Testing six moments of three qubits

X, Y, Z are Pauli matrices. Does any state have these means?
  (a) ⟨Z₃⟩ = 0.8, ⟨X₂Z₃⟩ = 0.4, ⟨Y₁Y₃⟩ = −0.2, ⟨Z₁Z₂⟩ = −0.8, ⟨X₁Z₂X₃⟩ = 0.2, ⟨Y₁X₂Y₃⟩ = −0.4
  (b) ⟨Z₃⟩ = −0.1, ⟨X₂Z₃⟩ = −0.1, ⟨Y₁Y₃⟩ = −0.3, ⟨Z₁Z₂⟩ = −0.4, ⟨X₁Z₂X₃⟩ = 0.7, ⟨Y₁X₂Y₃⟩ = −0.3
  (c) ⟨Z₃⟩ = 0.4, ⟨X₂Z₃⟩ = 0.3, ⟨Y₁Y₃⟩ = −0.7, ⟨Z₁Z₂⟩ = 0.8, ⟨X₁Z₂X₃⟩ = 0.1, ⟨Y₁X₂Y₃⟩ = −0.3
  (d) ⟨Z₃⟩ = −0.2, ⟨X₂Z₃⟩ = 0.4, ⟨Y₁Y₃⟩ = −0.2, ⟨Z₁Z₂⟩ = 1, ⟨X₁Z₂X₃⟩ = −0.3, ⟨Y₁X₂Y₃⟩ = −0.1

(a) For A = x₁ + x₂·Z₁Z₂ + x₃·iY₁X₃ + x₄·X₂Z₃ + x₅·Y₁Y₃ with real x, every state has ⟨A†A⟩ = xᵀMx ≥ 0. Here Mᵢⱼ is the real part of ⟨Oᵢ†Oⱼ⟩, for the operators O in A:
  M₁₁ = 1; M₁₂ = ⟨Z₁Z₂⟩; M₁₃ = 0; M₁₄ = ⟨X₂Z₃⟩; M₁₅ = ⟨Y₁Y₃⟩
  M₂₂ = 1; M₂₃ = ⟨X₁Z₂X₃⟩; M₂₄ = 0; M₂₅ = 0
  M₃₃ = 1; M₃₄ = −⟨Y₁X₂Y₃⟩; M₃₅ = ⟨Z₃⟩
  M₄₄ = 1; M₄₅ = 0
  M₅₅ = 1
With the given numbers, M = [[1, −0.8, 0, 0.4, −0.2], [−0.8, 1, 0.2, 0, 0], [0, 0.2, 1, 0.4, 0.8], [0.4, 0, 0.4, 1, 0], [−0.2, 0, 0.8, 0, 1]]. No principal 2 × 2 minor is negative. Completing squares,
  5xᵀMx = (1/5)(−4x₁ + 5x₂ + x₃)² + (1/5)(2x₁ + 2x₃ + 5x₄)² + (x₁ − x₅)² + 4(x₃ + x₅)².

No square has a negative coefficient, which proves nothing by itself. But the means are those of |↑↑↑⟩ + 4|↑↓↑⟩ − |↑↓↓⟩ + |↓↑↓⟩ + |↓↓↑⟩ (with Z = 1 on ↑), of squared norm 20.

(b) With the given numbers, M = [[1, −0.4, 0, −0.1, −0.3], [−0.4, 1, 0.7, 0, 0], [0, 0.7, 1, 0.3, −0.1], [−0.1, 0, 0.3, 1, 0], [−0.3, 0, −0.1, 0, 1]]. Completing squares,
  10xᵀMx = (1/10)(−4x₁ + 10x₂ + 7x₃)² + (1/10)(−x₁ + 3x₃ + 10x₄)² + (1/10)(−3x₁ − x₃ + 10x₅)² + (1/185)(37x₁ + 14x₃)² + (225/74)x₃².

The means pass, and are those of 2|↑↑↑⟩ + |↑↑↓⟩ − |↑↓↓⟩ + 2|↓↑↑⟩ + 3|↓↑↓⟩ − |↓↓↑⟩, of squared norm 20.

(c) With the given numbers, M = [[1, 0.8, 0, 0.3, −0.7], [0.8, 1, 0.1, 0, 0], [0, 0.1, 1, 0.3, 0.4], [0.3, 0, 0.3, 1, 0], [−0.7, 0, 0.4, 0, 1]]. Completing squares,
  10xᵀMx = (1/10)(8x₁ + 10x₂ + x₃)² + (1/10)(3x₁ + 3x₃ + 10x₄)² + (1/10)(−7x₁ + 4x₃ + 10x₅)² + (1/740)(11x₁ + 74x₃)² − (1749/740)x₁².

The squared forms are independent, so a negative coefficient makes xᵀMx negative for some x, and no state has these means. For example, A = 2 − 2Z₁Z₂ − X₂Z₃ + 2Y₁Y₃ demands 13 − 8⟨Z₁Z₂⟩ − 4⟨X₂Z₃⟩ + 8⟨Y₁Y₃⟩ ≥ 0, but 13 − 8·0.8 − 4·0.3 + 8·(−0.7) = −0.2.

(d) With the given numbers, M = [[1, 1, 0, 0.4, −0.2], [1, 1, −0.3, 0, 0], [0, −0.3, 1, 0.1, −0.2], [0.4, 0, 0.1, 1, 0], [−0.2, 0, −0.2, 0, 1]]. Completing squares,
  10xᵀMx = (2/5)(−x₁ − x₃ + 5x₅)² + (1/10)(10x₁ + 10x₂ − 3x₃)² + (1/10)(4x₁ + x₃ + 10x₄)² + (1/215)(11x₁ + 43x₃)² − (551/215)x₁².

No state has these means: A = 2 − 2Z₁Z₂ − X₂Z₃ demands 9 − 8⟨Z₁Z₂⟩ − 4⟨X₂Z₃⟩ ≥ 0, but 9 − 8 − 4·0.4 = −0.6.